A quantum Hall bilayer at total filling 1 of a Landau level that is 90% n = 1 and 10% n = 0, with Yukawa repulsion

Spin-polarized electrons, half in each of two infinite planes, are confined to a Landau level that is 90% n = 1 and 10% n = 0, at total filling ν = 1, with no tunnelling. Lengths are in magnetic lengths ℓ, and energies in e²/ℓ. The pair potential is v(r) = exp(−0.3r)/r, with transform v̂(k) = 2π/√(k² + 0.09). The level's form factor is F = 1 − (9/20)x, with x = k². Between the layers it is v_o = v(√(r² + d²)), for separations d = 0.3, 1.5 and 3. We bound ε, the least interaction energy per particle less the uniform mean field, in this projected model.

Bounds are rounded outwards: lower ones and their terms down, and upper ones (the trial states' energies) up. Gaps and percentages come from the printed numbers.

A particle has on average aₘ ≥ 0 partners of relative angular momentum m in its own layer, and bₘ ≥ 0 in the other. The guiding centres Rⱼ have three nonnegative structure factors s = ⟨|Σⱼσⱼ exp(ik·Rⱼ)|²⟩/N, averaged over angles. In s₊, σ = 1 and the mean density's peak is removed; in s₋, σ = ±1 by layer; and in sₓ, σ flips the layer. With [f] = ∫s f exp(−x/2) dx, x = k² and Laguerre's Lₘ(x),

aₘ = 1 − 2(−1)ᵐ + ([Lₘ]₊ + [Lₘ]₋)/2, bₘ = 1 + ([Lₘ]₊ − [Lₘ]₋)/2, [Lₘ]ₓ = (−1)ᵐ(2 − bₘ).

The last relation holds because swapping a pair's labels is, by the statistics, swapping its positions. Likewise aₘ = 0 for even m. With U_± = F²(v̂ ± v̂_o)/(8π), ε = ε₀ + ([U₊]₊ + [U₋]₋)/2, where ε₀ = −½∫(U₊ + U₋) exp(−x/2) dx = −0.33093, rounded down. Since s ≥ 0, any W ≤ U has [W] ≤ [U], and any Y ≥ 0 has [Y] ≥ 0. A certificate is a W whose moment the constraints bound from below. Interval arithmetic proves each inequality for all x > 0.

d = 0.3.
W₊ = 0.015L₀ + 0.0185L₂ + 0.0005L₃ = 0.034 − 0.0385x + 0.02x²/2 − 0.0005x³/6 ≤ U₊
W₋ = W₊ ≤ U₋

x | 0.5 | 1 | 2 | 3.6 | 4 | 7 | 10 | 15
U₊ | 0.3507 | 0.1254 | 0.0029 | 0.0781 | 0.1222 | 0.6292 | 1.336 | 2.791
W₊ | 0.0172 | 0.0054 | −0.0037 | 0.0211 | 0.0347 | 0.2259 | 0.5657 | 1.425
U₋ | 0.0402 | 0.0195 | 0.0006 | 0.0219 | 0.0360 | 0.2388 | 0.5924 | 1.464

So [W₊]₊ + [W₋]₋ = 0.132 − 0.068ν + 0.001a₃, and ε ≥ −0.33093 + 0.03200 = −0.29893.

d = 1.5.
W₊ = 0.0298L₀ − 0.00005L₁ + 0.03355L₂ + 0.00275L₃ = 0.06605 − 0.0753x + 0.0418x²/2 − 0.00275x³/6 ≤ U₊
W₋ = 0.0299L₀ + 0.00005L₁ + 0.03365L₂ + 0.00285L₃ = 0.06645 − 0.0759x + 0.0422x²/2 − 0.00285x³/6 ≤ U₋
Y = 0.0002L₀ − 0.0001L₁ + 0.0001L₂ − 0.0001L₃ = 0.0001 + 0.0002x − 0.0002x²/2 + 0.0001x³/6 ≥ 0

x | 0.5 | 1 | 2 | 2.8 | 4 | 7 | 12.4
U₊ | 0.2573 | 0.0876 | 0.0019 | 0.0107 | 0.0829 | 0.4420 | 1.491
W₊ | 0.0336 | 0.0112 | −0.0046 | 0.0090 | 0.0699 | 0.4058 | 1.472
U₋ | 0.1337 | 0.0573 | 0.0015 | 0.0092 | 0.0753 | 0.4260 | 1.476
W₋ | 0.0337 | 0.0112 | −0.0048 | 0.0089 | 0.0701 | 0.4061 | 1.464
Y | 0.0002 | 0.0002 | 0.0002 | 0.0002 | 0.0004 | 0.0023 | 0.0190

So [W₊]₊ + [W₋]₋ − [Y]ₓ = 0.2416 − 0.1321ν + 0.0001b₀ + 0.0056a₃, and ε ≥ −0.33093 + 0.05475 = −0.27618.

d = 3.
W₊ = 0.03105L₀ + 0.0343L₂ + 0.003L₃ = 0.06835 − 0.0776x + 0.0433x²/2 − 0.003x³/6 ≤ U₊
W₋ = W₊ ≤ U₋

x | 0.5 | 1 | 2 | 2.8 | 4 | 7 | 11.8 | 11.9
U₊ | 0.2150 | 0.0756 | 0.0018 | 0.0100 | 0.0793 | 0.4342 | 1.347 | 1.369
W₊ | 0.0349 | 0.0119 | −0.0043 | 0.0098 | 0.0724 | 0.4145 | 1.346 | 1.368
U₋ | 0.1760 | 0.0693 | 0.0017 | 0.0099 | 0.0789 | 0.4339 | 1.347 | 1.369

So [W₊]₊ + [W₋]₋ = 0.2494 − 0.1367ν + 0.006a₃, and ε ≥ −0.33093 + 0.05635 = −0.27458.

Upper bounds come from Hartree–Fock states. In a coherent one every electron is in the layers' even superposition, and in a staggered one each layer has its own shifted copy of the pattern.

State | d = 0.3 | d = 1.5 | d = 3
coherent uniform occupation | −0.2844 | −0.2154 | −0.1879
staggered stripes | −0.2539 (period 15.1) | −0.2354 (period 4.8) | −0.2351 (period 4.7)
staggered triangular Wigner crystal | −0.2369 | −0.2349 | −0.2347
staggered square Wigner crystal | −0.2375 | −0.2362 | −0.2360
staggered square crystal of 2-particle bubbles | −0.2400 | −0.2370 | −0.2364

Optimized lower bounds follow, first from the pair constraints up to a given m, and last with one group of them left out.

Constraints | d = 0.3 | d = 1.5 | d = 3 | Time
s ≥ 0 alone | −0.3310 | −0.3310 | −0.3310 | –
m ≤ 1 | −0.3310 | −0.3310 | −0.3310 | 0.06 s
m ≤ 3 | −0.2980 | −0.2755 | −0.2746 | 0.1 s
m ≤ 5 | −0.2956 | −0.2717 | −0.2711 | 0.1 s
m ≤ 7 | −0.2952 | −0.2714 | −0.2711 | 0.3 s
m ≤ 11 | −0.2949 | −0.2702 | −0.2697 | 0.4 s
m ≤ 15 | −0.2949 | −0.2700 | −0.2694 | 0.5 s
m ≤ 19 | −0.2948 | −0.2700 | −0.2694 | 0.7 s
m ≤ 19 without the statistics' zeros | −0.2950 | −0.2750 | −0.2743 | –
m ≤ 18 without aₘ ≥ 0 | −0.2949 | −0.2700 | −0.2694 | –
m ≤ 19 without bₘ ≥ 0 | −0.2949 | −0.2700 | −0.2694 | –
m ≤ 19 without sₓ ≥ 0 | −0.2954 | −0.2700 | −0.2694 | –

With gaps relative to the best trial energy:
At d = 0.3, −0.2948 ≤ ε ≤ −0.2844 (3.7%).
At d = 1.5, −0.2700 ≤ ε ≤ −0.2370 (14%), so the coherent uniform state (Halperin's 111) isn't the ground state.
At d = 3, −0.2694 ≤ ε ≤ −0.2364 (14%), so the coherent uniform state (Halperin's 111) isn't the ground state.

The first amplitudes at the relaxations' optima are uncertified, and 0 means under 0.0005.

m | 0 | 1 | 2 | 3 | 4 | 5 | 6 | 7
pseudopotential Vₘ in a layer | 0.407 | 0.241 | 0.245 | 0.134 | 0.0936 | 0.0710 | 0.0563 | 0.0459
d = 0.3, Vₘ across | 0.339 | 0.222 | 0.197 | 0.128 | 0.0920 | 0.0702 | 0.0558 | 0.0456
d = 0.3, aₘ | 0 | 0.77 | 0 | 2.19 | 0 | 3.69 | 0 | 2.17
d = 0.3, bₘ | 0 | 3.23 | 0 | 1.81 | 0.01 | 0.27 | 0.16 | 1.31
d = 1.5, Vₘ across | 0.174 | 0.135 | 0.109 | 0.0867 | 0.0695 | 0.0565 | 0.0467 | 0.0392
d = 1.5, aₘ | 0 | 1.18 | 0 | 0.72 | 0 | 5.00 | 0 | 1.90
d = 1.5, bₘ | 0.55 | 2.01 | 0 | 2.29 | 0.98 | 0 | 0 | 1.52
d = 3, Vₘ across | 0.0825 | 0.0691 | 0.0583 | 0.0495 | 0.0422 | 0.0363 | 0.0314 | 0.0273
d = 3, aₘ | 0 | 1.21 | 0 | 0.65 | 0 | 5.03 | 0 | 1.89
d = 3, bₘ | 0.58 | 1.96 | 0 | 2.29 | 1.05 | 0 | 0 | 1.49